Is the CCSD density matrix that of any state? Borirene (C₂H₃B) with C–H at 2.2 Å, (8e, 9o)

The model geometry is planar C2v, with these bond lengths in Å: C1–C2 1.35; each B–C 1.48; C1–H1, C2–H2 1.09; B–H3 1.19. Angle: H1–C1–B 158°. From there C1–H1 and C2–H2 are set to 2.2 Å, the pieces moving rigidly. H is the Coulomb Hamiltonian of 8 electrons in the 9 natural orbitals of a ¹A₁ CASSCF/cc-pVDZ solution, with 6 inner orbitals (4 a₁, 2 b₂) kept full. This finite model is defined by its integrals in double precision, and its lower bounds say nothing about the continuum.

Orbitals (C2v labels; main atomic weights):
1 (a₁): σ(C1–C2); C 2p 82%, C 2s 14%
2 (b₁): π(C–C, B–C); C 2p 78%, B 2p 21%
3 (a₁): σ(C–H); C 2p 54%, H1/H2 1s 23%
4 (b₂): σ(C–H); H1/H2 1s 74%, C 2p 19%
5 (a₁): σ*(C–H); H1/H2 1s 76%, C 2p 14%
6 (b₂): σ*(C–H); C 2p 55%, H1/H2 1s 24%
7 (a₂): π*(C1–C2); C 2p 99%
8 (b₂): σ*(C1–C2); C 2p 71%, C 2s 19%
9 (b₁): π*(B–C); B 2p 68%, C 2p 17%, non-valence 15%

The determinant Φ with occupations |222200000⟩ lies at −101.7095 hartree. E is H's lowest singlet eigenvalue, in millihartree (mEh) from there, and −E will be called the correlation energy. Which positivity conditions do the CCSD moments break, and does that take the CCSD energy below E?

Energy bounds are rounded outwards (lower ones down, upper ones up), and the Hartree–Fock, MP2, CCSD and CCSD(T) energies towards E. The bounds' gaps, and the percentages that follow, come from the printed numbers.

⟨H⟩ is linear in the one- and two-electron density matrices (the moments), so its minimum under conditions that every state obeys is a lower bound, here certified in interval arithmetic. The minimizing moments are called the optimum. With annihilators a, occupations n = a†a and their total N, ⟨B†B⟩ ≥ 0 for any linear combination B of monomials aa (D), a†a† (Q) or a†a (G). For aaa (T1) or a†aa (T2), the three-electron terms cancel in ⟨B†B + BB†⟩ ≥ 0. The moments are spin-invariant, and obey the sum rules ⟨X(N − 8)⟩ = ⟨XS_z⟩ = 0 for X = 1 or a†a.

Full CI (1,374 ¹A₁ functions) gives a state Ψ with the leading weights |222200000⟩ 0.619, |222020000⟩ 0.192, |221111000⟩ 0.099, |220202000⟩ 0.015, |220022000⟩ 0.010, |202200200⟩ 0.0080. Ψ proves E ≤ −228.306 and is numerically exact, so a lower bound's gap to that is its own slack. MP2, CCSD (iterated from the CISD amplitudes) and CCSD(T) are floating-point values for the same H, on the restricted Hartree–Fock solution that Φ relaxes to. Its HOMO–LUMO gap is 0.30 hartree. In mEh from Φ, it lies at −8.632, MP2 at −143.329, CCSD at −224.300 and CCSD(T) at −232.145.

The CCSD moments are symmetrized matrix elements between its left (Λ) and right states. They obey the sum rules and give its energy, but since the two states differ, squares need not be positive. Like the optima, they are uncertified. In this selection, n with no arrow counts both spins, and S is an orbital's spin.
rounded mean of | Ψ | CCSD | DQG+T1+T2 | DQG
n₁ | 1.966 | 1.972 | 1.964 | 1.948
n₂ | 1.938 | 1.941 | 1.935 | 1.922
n₃ | 1.816 | 1.809 | 1.813 | 1.803
n₄ | 1.457 | 1.413 | 1.456 | 1.491
n₅ | 0.546 | 0.588 | 0.547 | 0.507
n₆ | 0.190 | 0.194 | 0.193 | 0.204
n₇ | 0.051 | 0.050 | 0.054 | 0.067
n₈ | 0.024 | 0.023 | 0.025 | 0.029
n₉ | 0.013 | 0.011 | 0.014 | 0.028
a†₅↑a†₅↓a₄↓a₄↑ | −0.375 | −0.407 | −0.373 | −0.375
a†₆↑a†₆↓a₃↓a₃↑ | −0.145 | −0.194 | −0.143 | −0.149
a†₇↑a†₇↓a₂↓a₂↑ | −0.110 | −0.113 | −0.111 | −0.123
S₅·S₆ | −0.061 | −0.057 | −0.060 | −0.061
S₃·S₄ | −0.060 | −0.057 | −0.060 | −0.061

An eigenvalue is the least value of a condition's mean square over B with coefficients of norm 1. For the CCSD moments:
condition | eigenvalue | its operator B
D | −0.023 | 0.61 a₅↓a₅↑ − 0.58 a₆↓a₆↑ + 0.38 a₄↓a₄↑ + 0.22 a₆↓a₄↑ − 0.22 a₆↑a₄↓ + …
Q | −0.023 | 0.60 a†₄↑a†₄↓ − 0.59 a†₃↑a†₃↓ + 0.37 a†₅↑a†₅↓ − 0.22 a†₃↑a†₅↓ + 0.22 a†₃↓a†₅↑ + …
G | −0.021 | 0.48 a†₄↑a₆↑ + 0.48 a†₄↓a₆↓ + 0.46 a†₃↑a₅↑ + 0.46 a†₃↓a₅↓ − 0.16 a†₅↑a₃↑ + …
T1 | −0.020 | 0.62 a₉↑a₄↓a₄↑ − 0.54 a₉↑a₃↓a₃↑ + 0.39 a₉↑a₅↓a₅↑ + 0.24 a₉↑a₅↑a₃↓ − 0.24 a₉↑a₅↓a₃↑ + …
T2 | −0.035 | 0.48 a†₄↓a₅↓a₅↑ − 0.39 n₅↓a₄↑ − 0.38 n₅↑a₄↑ + 0.25 n₄↓a₄↑ − 0.24 n₆↑a₄↑ + …

CCSD violates D, for example on orbitals 4 [σ(C–H)] and 5 [σ*(C–H)]. Take B₁ = a₄↓a₄↑ and B₂ = a₅↓a₅↑.
rounded mean of | Ψ | CCSD
B₁†B₁ = n₄↑n₄↓ | 0.674 | 0.651
B₂†B₂ = n₅↑n₅↓ | 0.218 | 0.238
B₁†B₂ = a†₄↑a†₄↓a₅↓a₅↑ | −0.375 | −0.407
In the last column the cross term's size exceeds the Cauchy–Schwarz limit √(0.651×0.238) = 0.394. For B = 2B₁ + 3B₂, ⟨B†B⟩ = 4×0.651 + 9×0.238 − 12×0.407 = −0.138, against 0.158 in Ψ.

CCSD violates Q, for example on orbitals 4 [σ(C–H)] and 5 [σ*(C–H)]. Take B₁ = a†₅↑a†₅↓ and B₂ = a†₄↑a†₄↓.
rounded mean of | Ψ | CCSD
B₁†B₁ = (1−n₅↑)(1−n₅↓) = 1 − n₅↑ − n₅↓ + n₅↑n₅↓ | 0.672 | 0.650
B₂†B₂ = (1−n₄↑)(1−n₄↓) = 1 − n₄↑ − n₄↓ + n₄↑n₄↓ | 0.217 | 0.238
B₁†B₂ = a₅↓a₅↑a†₄↑a†₄↓ = a†₄↑a†₄↓a₅↓a₅↑ | −0.375 | −0.407
In the last column the cross term's size exceeds the Cauchy–Schwarz limit √(0.650×0.238) = 0.393. For B = 2B₁ + 3B₂, ⟨B†B⟩ = 4×0.650 + 9×0.238 − 12×0.407 = −0.142, against 0.141 in Ψ.

CCSD violates G, for example on orbitals 3, 4 [σ(C–H)] and 5, 6 [σ*(C–H)]. Take B₁ = a†₅↑a₃↑, B₂ = a†₅↓a₃↓ and B₃ = a†₄↑a₆↑.
rounded mean of | Ψ | CCSD
B₁†B₁ = n₃↑(1−n₅↑) = n₃↑ − n₃↑n₅↑ | 0.693 | 0.654
B₂†B₂ = n₃↓(1−n₅↓) = n₃↓ − n₃↓n₅↓ | 0.693 | 0.654
B₃†B₃ = (1−n₄↑)n₆↑ = n₆↑ − n₄↑n₆↑ | 0.058 | 0.043
B₁†B₂ = a†₃↑a₅↑a†₅↓a₃↓ = −a†₃↑a†₅↓a₅↑a₃↓ | 0.029 | 0.034
B₁†B₃ = a†₃↑a₅↑a†₄↑a₆↑ = a†₃↑a†₄↑a₆↑a₅↑ | 0.069 | 0.081
B₂†B₃ = a†₃↓a₅↓a†₄↑a₆↑ = a†₃↓a†₄↑a₆↑a₅↓ | 0.167 | 0.165
For B = B₁ + 2B₂ − 7B₃, the last column gives ⟨B†B⟩ = 0.654 + 4×0.654 + 49×0.043 + 4×0.034 − 14×0.081 − 28×0.165 = −0.241, against 0.781 in Ψ.

CCSD violates T1, for example on orbitals 4 [σ(C–H)], 5 [σ*(C–H)] and 9 [π*(B–C)]. Take B₁ = a₉↑a₅↓a₅↑ and B₂ = a₉↑a₄↓a₄↑ (braces are anticommutators).
rounded mean of | Ψ | CCSD
{B₁†, B₁} = n₅↑n₅↓n₉↑ + (1−n₅↑)(1−n₅↓)(1−n₉↑) = 1 − n₅↑ − n₅↓ − n₉↑ + n₅↑n₅↓ + n₅↑n₉↑ + n₅↓n₉↑ | 0.670 | 0.645
{B₂†, B₂} = n₄↑n₄↓n₉↑ + (1−n₄↑)(1−n₄↓)(1−n₉↑) | 0.219 | 0.243
{B₁†, B₂} = [n₉↑ + (1−n₉↑)]a†₅↑a†₅↓a₄↓a₄↑ = a†₅↑a†₅↓a₄↓a₄↑ | −0.375 | −0.407
In the last column the cross term's size exceeds the Cauchy–Schwarz limit √(0.645×0.243) = 0.396. For B = 2B₁ + 3B₂, ⟨B†B + BB†⟩ = 4×0.645 + 9×0.243 − 12×0.407 = −0.117, against 0.151 in Ψ.

CCSD violates T2, for example on orbitals 4 [σ(C–H)], 5 [σ*(C–H)] and 9 [π*(B–C)]. Take B₁ = a†₉↓a₄↓a₄↑ and B₂ = a†₉↓a₅↓a₅↑.
rounded mean of | Ψ | CCSD
{B₁†, B₁} = n₄↑n₄↓(1−n₉↓) + (1−n₄↑)(1−n₄↓)n₉↓ = n₉↓ + n₄↑n₄↓ − n₄↑n₉↓ − n₄↓n₉↓ | 0.671 | 0.646
{B₂†, B₂} = n₅↑n₅↓(1−n₉↓) + (1−n₅↑)(1−n₅↓)n₉↓ | 0.221 | 0.243
{B₁†, B₂} = [(1−n₉↓) + n₉↓]a†₄↑a†₄↓a₅↓a₅↑ = a†₄↑a†₄↓a₅↓a₅↑ | −0.375 | −0.407
In the last column the cross term's size exceeds the Cauchy–Schwarz limit √(0.646×0.243) = 0.396. For B = 2B₁ + 3B₂, ⟨B†B + BB†⟩ = 4×0.646 + 9×0.243 − 12×0.407 = −0.113, against 0.173 in Ψ.

The lower bounds L are:
conditions | L | gap over −E | seconds
DQ | −1384.883 | 507% | 0.1
DQG | −254.206 | 11% | 0.3
DQG+T1 | −240.679 | 5.4% | 0.5
DQG+T1+T2 | −230.004 | 0.74% | 5.6
Each comes with an identity ⟨H⟩ − L = a sum of squares, which holds for any moments that obey the sum rules. Split by condition, the certificates found give, in mEh:
certificate | moments | D | Q | G | T1 | T2 | rounding | ⟨H⟩ − L
DQ | Ψ | 701.385 | 455.192 | – | – | – | 0.000 | 1156.577
DQ | CCSD | 697.983 | 462.600 | – | – | – | 0.000 | 1160.583
DQG | Ψ | 6.431 | 1.601 | 17.868 | – | – | 0.000 | 25.900
DQG | CCSD | 5.980 | 1.561 | 22.365 | – | – | 0.000 | 29.906
DQG+T1 | Ψ | 1.951 | 0.219 | 4.766 | 5.436 | – | 0.001 | 12.373
DQG+T1 | CCSD | 1.571 | −0.585 | 7.928 | 7.464 | – | 0.001 | 16.379
DQG+T1+T2 | Ψ | 0.031 | 0.020 | 0.342 | 0.158 | 1.145 | 0.002 | 1.698
DQG+T1+T2 | CCSD | −0.063 | −0.115 | 1.327 | 0.244 | 4.310 | 0.001 | 5.704

CCSD is at least 4.006 mEh above E (about 1.8% of −E), although no state has its moments. Only DQG+T1+T2 shows that CCSD(T) is below E, and puts it at least 2.141 mEh below (about 0.94% of −E). MP2 is at least 84.977 mEh above E (about 37% of −E).